A one-dimensional mixture of three Bose gases with contact repulsion

Spinless particles fill an infinite line, with ħ = 1, total density 1 and pair potentials λc δ(x − x′). We bound the ground-state energy per particle, E, at λ = 0.02, 0.2, 0.5 and 10.

Species | Density | Mass | c with A | c with B | c with C
A (boson) | 0.2 | 1 | 4 | 4 | 2
B (boson) | 0.1 | 2 | 4 | 5 | 2
C (boson) | 0.7 | 5 | 2 | 2 | 2

Bounds on E and e(γ) are rounded outwards (lower ones down, upper ones up). Gaps come from the printed numbers.

A Lieb–Liniger gas of density n, inverse mass μ and coupling g has the energy density μn³e(γ)/2, with γ = g/(μn). Here e rises from γ at weak coupling to π²/3, and is enclosed from its integral equation, at the unrounded γ. The lowest state of any symmetry is bosonic, so this is a lower bound for any set of species that share μ and g. Split H into such pieces, where the μ's of those that hold a species add to at most its 1/mass, and the g's of those that hold a pair to at most its λc. The pieces' energies add to a lower bound.

λ | Piece | n | μ | g | γ | e(γ) ≥ | Energy
0.02 | ABC | 1 | 0.2 | 0.04 | 0.200 | 0.1646 | 0.016460
0.02 | AB | 0.3 | 0.28 | 0.04 | 0.476 | 0.3512 | 0.001328
0.02 | B | 0.1 | 0.02 | 0.02 | 10.0 | 2.310 | 0.000023
So E ≥ 0.01781.
0.2 | ABC | 1 | 0.2 | 0.4 | 2.00 | 1.050 | 0.10500
0.2 | AB | 0.3 | 0.3 | 0.32 | 3.56 | 1.488 | 0.00603
0.2 | A | 0.2 | 0.5 | 0.08 | 0.800 | 0.5371 | 0.00107
So E ≥ 0.1121. Unused coupling: AB 0.08, BB 0.28.
0.5 | ABC | 1 | 0.2 | 1 | 5.00 | 1.768 | 0.1768
0.5 | AB | 0.3 | 0.3 | 0.67 | 7.44 | 2.090 | 0.0085
0.5 | A | 0.2 | 0.5 | 0.33 | 3.30 | 1.427 | 0.0029
So E ≥ 0.188. Unused coupling: AB 0.33, BB 0.83.
10 | ABC | 1 | 0.2 | 20 | 100 | 3.162 | 0.3162
10 | AB | 0.3 | 0.3 | 12 | 133 | 3.193 | 0.0129
10 | A | 0.2 | 0.5 | 8 | 80.0 | 3.131 | 0.0063
So E ≥ 0.335. Unused coupling: AB 8, BB 18.

From above, a group of species shares one Lieb–Liniger wavefunction, with μ averaged over its particles and g over its pairs. Groups that overlap are independent, and add the mean field λc n n′ for each two of their species. Separate domains divide the line; n is then the density inside one, and its energy is weighted by its share.

λ | Group | Domain (share) | n | μ | g | γ | e(γ) ≤ | Energy
0.02 | ABC | 1 (1) | 1 | 0.39 | 0.0438 | 0.112 | 0.09716 | 0.018946
So E ≤ 0.01895.
0.2 | ABC | 1 (1) | 1 | 0.39 | 0.438 | 1.12 | 0.6981 | 0.13613
So E ≤ 0.1362.
0.5 | A | 1 (0.27) | 20/27 | 1 | 2 | 2.70 | 1.271 | 0.0697
0.5 | BC | 2 (0.73) | 80/73 | 0.2375 | 131/128 | 3.93 | 1.571 | 0.1792
So E ≤ 0.249.
10 | A | 1 (0.29) | 20/29 | 1 | 40 | 58.0 | 3.075 | 0.1463
10 | B | 2 (0.12) | 5/6 | 0.5 | 50 | 120 | 3.183 | 0.0553
10 | C | 3 (0.59) | 70/59 | 0.2 | 20 | 84.3 | 3.140 | 0.3094
So E ≤ 0.511.

Method | λ = 0.02 | λ = 0.2 | λ = 0.5 | λ = 10
E ≥, pieces of one species (0.02 s per λ) | 0.00923 | 0.0520 | 0.080 | 0.123
E ≥, pieces of up to two species (0.05 s) | 0.01468 | 0.0905 | 0.149 | 0.256
E ≥, pieces of up to three species (0.07 s) | 0.01781 | 0.1121 | 0.188 | 0.335
E ≤, all independent | 0.01924 | 0.1521 | 0.331 | 5.124
E ≤, one group | 0.01895 | 0.1362 | 0.254 | 0.599
E ≤, all apart | 0.02182 | 0.1456 | 0.256 | 0.511
E ≤, best grouping | 0.01895 | 0.1362 | 0.249 | 0.511
best gap/upper bound | 6.0% | 18% | 24% | 34%